Critical couplings of the tail 1/r⁸ + 1/r¹⁰ outside a hard core in four dimensions, from Birman–Schwinger traces

In the continuum in four dimensions, H = −∇² − g v(r) (ħ = 1, mass ½), with v(r) = 1/r⁸ + 1/r¹⁰ outside a hard core at r = 1, where the wavefunction vanishes. Bound states with ℓ = 0 appear at couplings g₁ < g₂ < …. Bound the first two from the sums Tₙ = Σⱼ gⱼ⁻ⁿ, then repeat for ℓ = 1 and for ℓ = 2.

Bounds are rounded outwards (lower ones down, upper ones up). Percentages come from the printed numbers.

At zero energy the decaying radial function is f/r², with f″ − f′/r = −g v f and f(∞) = 1. It fits the core when the Jost function D(g) = f(1) vanishes. In f = Σ(−g)ⁿfₙ, with f₀ = 1, the step from v fₙ to fₙ₊₁ turns r^(−p) into r^(2−p)/((p − 2)p). With D = Σ(−g)ⁿdₙ:

v f₀ = 1/r⁸ + 1/r¹⁰
f₁ = 1/(48r⁶) + 1/(80r⁸)
d₁ = 1/48 + 1/80 = 1/30 ≈ 0.03333333
v f₁ = 1/(48r¹⁴) + 1/(30r¹⁶) + 1/(80r¹⁸)
f₂ = 1/(8064r¹²) + 1/(6720r¹⁴) + 1/(23040r¹⁶)
d₂ = 1/8064 + 1/6720 + 1/23040 = 17/53760 ≈ 0.0003162202
v f₂ = 1/(8064r²⁰) + 11/(40320r²²) + 31/(161280r²⁴) + 1/(23040r²⁶)
f₃ = 1/(2903040r¹⁸) + 1/(1612800r²⁰) + 31/(85155840r²²) + 1/(14376960r²⁴)
d₃ = 1/2903040 + 1/1612800 + 31/85155840 + 1/14376960 = 1451/1037836800 ≈ 1.398100×10⁻⁶
d₄ ≈ 3.564013×10⁻⁹, d₅ ≈ 5.903454×10⁻¹², d₆ ≈ 6.860684×10⁻¹⁵

Decimals are shown rounded, and later steps use unrounded values. D is the determinant Π(1 − g/gⱼ) of a positive kernel, so T₁ = d₁, T₂ = d₁T₁ − 2d₂, and so on by Newton's identities:

T₂ = 1/900 − 17/26880 = 193/403200 ≈ 0.0004786706
T₃ = 193/12096000 − 17/1612800 + 1451/345945600 = 1583/164736000 ≈ 9.609314×10⁻⁶
T₄ ≈ 3.203105×10⁻⁷ − 1.513653×10⁻⁷ + 4.66033×10⁻⁸ − 1.42561×10⁻⁸ ≈ 2.012924×10⁻⁷
T₅ ≈ 4.251034×10⁻⁹, T₆ ≈ 8.993282×10⁻¹¹

Positivity means Tₙ^(−1/n) < g₁ < Tₙ₋₁/Tₙ. By Bonferroni's inequalities, the first zero of D cut off at order n is a lower bound for odd n and an upper one for even n. A validated node count gives 47.245202 < g₁ < 47.245203, and brackets give each printed bound's relative error, from the middle of that interval.

n | Tₙ^(−1/n) | Tₙ₋₁/Tₙ | zero at order n
1 | 30.0 (37%) | none | 30.0 (37%)
2 | 45.7 (3.3%) | 69.7 (48%) | none
3 | 47.03 (0.46%) | 49.9 (5.6%) | 45.9 (2.8%)
4 | 47.210 (0.075%) | 47.74 (1.0%) | 47.37 (0.26%)
5 | 47.2390 (0.013%) | 47.36 (0.24%) | 47.2388 (0.014%)
6 | 47.2440 (0.0025%) | 47.269 (0.050%) | 47.24547 (0.00057%)

Four traces also define a 2×2 Ritz problem, (T₁ − gT₂)(T₃ − gT₄) = (T₂ − gT₃)², or g² − 525.6921g + 22717.55 = 0. Its roots G₁ ≈ 47.5079 and G₂ ≈ 478.18 give g₁ ≤ 47.51, 1.9 times closer than T₃/T₄, and g₂ ≤ 479. Taking G₂⁻⁴ ≈ 1.91×10⁻¹¹ out of T₄ raises that trace's bound from 47.2109 to g₁ ≥ 47.2121, which removes 3.5% of its error. Taking G₁⁻² ≈ 0.00044307 out of T₂ gives g₂ ≥ 167, which is 19% below the node count's g₂ ≈ 205.51.

For ℓ = 1, the divisor is (p − 2)(p + 2):
v f₀ = 1/r⁸ + 1/r¹⁰
f₁ = 1/(60r⁶) + 1/(96r⁸)
d₁ = 1/60 + 1/96 = 13/480 ≈ 0.02708333
v f₁ = 1/(60r¹⁴) + 13/(480r¹⁶) + 1/(96r¹⁸)
f₂ = 1/(11520r¹²) + 13/(120960r¹⁴) + 1/(30720r¹⁶)
d₂ = 1/11520 + 13/120960 + 1/30720 = 439/1935360 ≈ 0.0002268312
d₃ ≈ 9.171947×10⁻⁷, d₄ ≈ 2.180623×10⁻⁹
T₂ = 169/230400 − 439/967680 = 677/2419200 ≈ 0.0002798446
T₃ = 8801/1161216000 − 5707/928972800 + 121843/44281036800 = 7243/1729728000 ≈ 4.187364×10⁻⁶
T₄ ≈ 1.13407763×10⁻⁷ − 6.3477477×10⁻⁸ + 2.4840690×10⁻⁸ − 8.722490×10⁻⁹ ≈ 6.604849×10⁻⁸
Then g² − 649.9568g + 36969.22 = 0, so 62.380 ≤ g₁ ≤ 62.99 and, from T₂, 189 ≤ g₂ ≤ 587.

For ℓ = 2, the divisor is (p − 2)(p + 4):
v f₀ = 1/r⁸ + 1/r¹⁰
f₁ = 1/(72r⁶) + 1/(112r⁸)
d₁ = 1/72 + 1/112 = 23/1008 ≈ 0.02281746
v f₁ = 1/(72r¹⁴) + 23/(1008r¹⁶) + 1/(112r¹⁸)
f₂ = 1/(15552r¹²) + 23/(282240r¹⁴) + 1/(39424r¹⁶)
d₂ = 1/15552 + 23/282240 + 1/39424 = 57389/335301120 ≈ 0.0001711566
d₃ ≈ 6.379089×10⁻⁷, d₄ ≈ 1.421535×10⁻⁹
T₂ = 529/1016064 − 57389/167650560 = 3737/20956320 ≈ 0.0001783233
T₃ = 85951/21123970560 − 1319947/337983528960 + 462467777/241658223206400 ≈ 2.077252×10⁻⁶
T₄ ≈ 4.7397623×10⁻⁸ − 3.0521209×10⁻⁸ + 1.4555460×10⁻⁸ − 5.686138×10⁻⁹ ≈ 2.574574×10⁻⁸
Then g² − 786.0917g + 56498.19 = 0, so 78.94 ≤ g₁ ≤ 80.02 and, from T₂, 212 ≤ g₂ ≤ 707.

In these two cases node counts give g₁ ≈ 62.455 and 79.093, and g₂ ≈ 238.28 and 272.39, so g₂/g₁ goes from 4.35 to 3.82 and 3.44. Bargmann's 1/T₁ now falls short of g₁ by 41% and 45%, and T₂^(−1/2) by 4.3% and 5.3%. Since 80.02 < 167, the first ℓ = 2 level binds before the second ℓ = 0 level.